One electron on the bare nuclei of C₂H₃ClS (SMILES S/C=C\Cl)

The 7 nuclei of C₂H₃ClS are fixed by this idealized Z-matrix, in bohr and degrees:
S1
C2 S1 3.25
C3 C2 2.5 S1 125
Cl4 C3 3.25 C2 126 S1 0
H5 S1 2.55 C2 98 C3 0
H6 C2 2.05 S1 116 H5 180
H7 C3 2.05 C2 122 S1 180
One nonrelativistic electron in ℝ³ has H = −½Δ − Σ Zᵢ/rᵢ in atomic units. We enclose the deepest levels of this ion, C₂H₃ClS⁴⁷⁺.

Bounds are rounded outwards (lower ones down, upper ones up). Percentages come from the printed numbers.

Near a nucleus Z, the other 6 attract by Φ + U₁ + U₂ + …, where the multipole Uₗ has the angular mean square (Mₗrˡ)²/(2l+1), so M₁ is the field. Its 1s level should be near e = −Z²/2 − Φ. Distances are shown rounded, but all sums use them unrounded.
S1: Φ = 6/3.25 + 6/5.11 + 17/6.27 + 1/2.55 + 1/4.54 + 1/7.01 ≈ 6.484, so e ≈ −134.484. The fields, 0.57 from C2, 0.43 from Cl4, 0.23 from C3, 0.15 from H5 and 2 more, combine to M₁ = 1.22; M₂ = 0.225 and M₃ = 0.065.
Cl4: Φ = 16/6.27 + 6/5.13 + 6/3.25 + 1/4.75 + 1/6.98 + 1/4.44 ≈ 6.143, so e ≈ −150.643. The fields, 0.57 from C3, 0.41 from S1, 0.23 from C2, 0.051 from H7 and 2 more, combine to M₁ = 1.18; M₂ = 0.236 and M₃ = 0.058.

Cutting space into disjoint balls and their exterior, with Neumann conditions, lowers every level. For a nucleus alone in a ball of radius d, the slopes of hydrogen's regular s and p solutions at Zd give floors, in units of Z²: Cl (d = 0.9) has its first two levels above −0.501×289 and −0.126×289; S (d = 0.9) has its first two levels above −0.501×256 and −0.127×256; C (d = 0.7) has no level under −0.522×36; H (d = 0.5) has no level under −3.056. In Cl4's ball the others attract by at most Σ Z/(distance − 0.9) ≈ 16/5.37 + 6/4.23 + 6/2.35 + 1/3.85 + 1/6.08 + 1/3.54, which rounds up to 7.7. The exterior's potential is harmonic, so it is lowest on some ball's surface. For each ball, here are that attraction, the floors under its first two levels, and the floor under the potential on its surface.
ball | others | first | second | surface
S1 | 8.2 | −136.5 | −40.8 | −26.0
C2 | 14.8 | −33.6 | – | −23.4
C3 | 15.0 | −33.8 | – | −23.6
Cl4 | 7.7 | −152.5 | −44.2 | −26.6
H5 (the worst H) | 15.0 | −18.1 | – | −17.0
So at most 2 levels lie under ρ = −44.2, set by Cl4's second level, and the ground energy is at least −152.5, against −1152 for the united atom. The balls tried give no ρ a full hartree above the 1s levels of C, so those aren't enclosed.

With that count, Temple's lower bound lies about σ²/(−44.2 − e) under the energy of a trial function with variance σ². A plain 1s has σ² ≈ M₁²/Z² + 9M₂²/2Z⁴ + 45M₃²/Z⁶. The factor 1 + Σ Uₗ(1/(lZ²) + r/((l+1)Z)), over l ≤ L, cancels those multipoles and gains about 9M₁²/4Z⁴ + 15M₂²/2Z⁶ + 525M₃²/8Z⁸.
S1: σ² ≈ 1.22²/256 + 0.225²/14564 + 0.065²/372827 ≈ 0.0058, and with every remainder bounded it is at most 0.0059, costing 0.0059/90.3 = 6.5×10⁻⁵. Polarizing gains 5.1×10⁻⁵ + 2.3×10⁻⁸ + 6.5×10⁻¹¹, and leaves σ² ≤ 3.8×10⁻⁶, 3.1×10⁻⁸, 1.9×10⁻⁸ for L = 1, 2, 3.
Cl4: σ² ≈ 1.18²/289 + 0.236²/18560 + 0.058²/536390 ≈ 0.0048, and with every remainder bounded it is at most 0.0049, costing 0.0049/106 = 4.6×10⁻⁵. Polarizing gains 3.8×10⁻⁵ + 1.7×10⁻⁸ + 3.2×10⁻¹¹, and leaves σ² ≤ 3.3×10⁻⁶, 1.7×10⁻⁸, 1.1×10⁻⁸ for L = 1, 2, 3.

Lehmann's method treats the 2 functions together: if (H−λ)(H−ρ) is negative on the span of m of them, m levels lie between λ and ρ. Terms between sites are bounded by Cauchy–Schwarz. This and Ritz's upper bounds take 0.2 s of interval arithmetic. The table has each level's enclosure without polarization, its widths before rounding as L grows, and the best enclosure.
level | near | L=0 | widths at L=1, 2, 3 | best | width/Φ
1 | Cl4 | [−150.643358, −150.643312] | 3×10⁻⁸, 2×10⁻¹⁰, 9×10⁻¹¹ | [−150.643349626, −150.643349625] | 2×10⁻⁸%
2 | S1 | [−134.484488, −134.484422] | 4×10⁻⁸, 3×10⁻¹⁰, 2×10⁻¹⁰ | [−134.484473874, −134.484473873] | 2×10⁻⁸%

To more digits S1's e is in [−134.4844229, −134.4844228], so level 2 lies between 5.09×10⁻⁵ and 5.11×10⁻⁵ below it. The balls' −152.5 was 1.2% too low.